Sturmian bounds for H₅⁴⁺ as a piece of the body-centred cubic lattice

Nuclei 1–5, each of charge 1, are fixed at (0,0,1), (1,1,0), (2,2,1), (3,3,2) and (4,2,3), in units of 3/√3. An electron in ℝ³, at distances r₁, …, r₅ from them, has H = −½Δ − 1/r₁ − … − 1/r₅ in atomic units. We enclose its ground energy E.

Bounds are rounded outwards (lower ones down, upper ones up), and the ratios Mv/v up for E's lower bound and down for its upper one. Gaps and percentages of −E come from the printed bounds.

The point group C₂ makes the sites within {1,5} and {2,4} equivalent. The table gives the distances Rᵢⱼ, the potential of the other charges Zⱼ, and ⟨H⟩ (rounded up) in each nucleus's own 1s orbital. Distances, overlaps and matrices are shown rounded, but used unrounded.
site | to 1 | to 2 | to 3 | to 4 | to 5 | Σ Zⱼ/Rᵢⱼ | 1s energy
1 | 0 | 3 | 4.90 | 7.55 | 8.49 | 0.788 | −1.28
2 | 3 | 0 | 3 | 6 | 7.55 | 0.966 | −1.45
3 | 4.90 | 3 | 0 | 3 | 4.90 | 1.07 | −1.56
Site 3 gives E ≤ −1.56, and merging all 5 units of charge gives E ≥ −12.5.

In the inner product of −½Δ + k²/2, k/rᵢ = Σₙ Pᵢₙ/n, where Pᵢₙ projects on the n² Sturmians of shell n about site i (hydrogen orbitals, all with exponent k). So H ≥ −k²/2 exactly when K = Σ ZᵢPᵢₙ/n is at most k (Birman–Schwinger). Past shell N, replacing 1/n by 1/(N+1) raises K and gives a lower bound on E, while replacing it by 0 gives an upper bound. As Σₙ Pᵢₙ = 1, either leaves a finite matrix.

For N = 1, K ≤ 2.5 + ½Σ ZᵢPᵢ₁, and that sum's nonzero eigenvalues are those of Mᵢⱼ = S(Rᵢⱼ)Zⱼ, with the overlap S(R) = (1+kR)e^(−kR). For a positive v, the top one lies between the least and greatest (Mv)ᵢ/vᵢ (Collatz–Wielandt). At k = 3.05, S(3) = 0.0011 and the rest are under 0.0005. With v = 1 the greatest ratio is 1.003. So K ≤ 2.5 + 1.003/2 ≤ 3.05, and E ≥ −4.65125.
For the upper bound, K ≥ Σ ZᵢPᵢ₁. At k = 1.2, S(3) = 0.126, S(4.90) = 0.019, S(6) = 0.0061, S(7.55) = 0.0012 and the rest are under 0.0005. Here are M, with its columns summed over equivalent sites, and a v:
M | 1,5 | 2,4 | 3 | v | Mv/v
1 | 1.000 | 0.127 | 0.019 | 2 | 1.219
2 | 0.127 | 1.006 | 0.126 | 3 | 1.216
3 | 0.038 | 0.251 | 1 | 3 | 1.277
So K reaches 1.216 ≥ 1.2, and E ≤ −0.72.

More shells, with k tuned, give these bounds in interval arithmetic. Only functions invariant under C₂ are needed, as the ground state is positive.
N | functions | tail 5/(N+1) | lower | upper | gap/(−E) | time
1 | 3 | 5/2 | −4.51 | −0.74 | 233% | 20 ms
2 | 13 | 5/3 | −2.75 | −0.93 | 113% | 20 ms
3 | 36 | 5/4 | −2.09 | −1.15 | 58% | 20 ms
4 | 76 | 1 | −1.83 | −1.31 | 32% | 30 ms
6 | 229 | 5/7 | −1.68 | −1.52 | 9.9% | 70 ms
8 | 512 | 5/9 | −1.645 | −1.594 | 3.2% | 0.2 s
12 | 1628 | 5/13 | −1.632 | −1.616 | 0.99% | 3.6 s
From N = 8 to 12 the gap falls like N^−2.9. The upper bound passes site 3's −1.56 by N = 8. An uncertified Ritz calculation in 251 Gaussians gives −1.626.

A cut only misprices the weight beyond it. Here, uncertified, are the N = 12 trial state's weights ⟨Pᵢₙ⟩ in percent, the Gaussians' ⟨1/rᵢ⟩ = −∂E/∂Zᵢ, and the same derivative of the N = 2 lower bound.
site | n=1 | 2 | 3 | 4 | 5 | 6 | 7 | n>7 | ⟨1/rᵢ⟩ | at N=2
1 | 0.9 | 2.4 | 7.3 | 15.1 | 20.0 | 19.6 | 14.5 | 20.2 | 0.226 | 0.887
2 | 12.1 | 12.8 | 18.6 | 22.9 | 16.1 | 6.9 | 3.5 | 7.1 | 0.420 | 1.14
3 | 50.3 | 23.8 | 12.4 | 7.6 | 3.5 | 0.5 | 0.6 | 1.3 | 0.802 | 1.29
So ⟨−½Δ⟩ ≈ −1.626 + 2×0.226 + 2×0.420 + 0.802 ≈ 0.47. Cutting only some sites from 8 shells to 2 drops the lower bound from −1.645 to −2.129 for {1,5} (30% of −E), −1.919 for {2,4} (17%) and −1.702 for {3} (3.5%).

Taking one nucleus away, with the others fixed, releases its repulsion less the rise in E:
removed | N | new E | repulsion lost | net energy released
1 | 10 | [−1.441, −1.423] | [0.787, 0.788] | [0.578, 0.613]
2 | 8 | [−1.386, −1.336] | [0.965, 0.966] | [0.669, 0.736]
3 | 11 | [−1.208, −1.179] | [1.074, 1.075] | [0.621, 0.667]
Losing nucleus 2 provably releases most among these.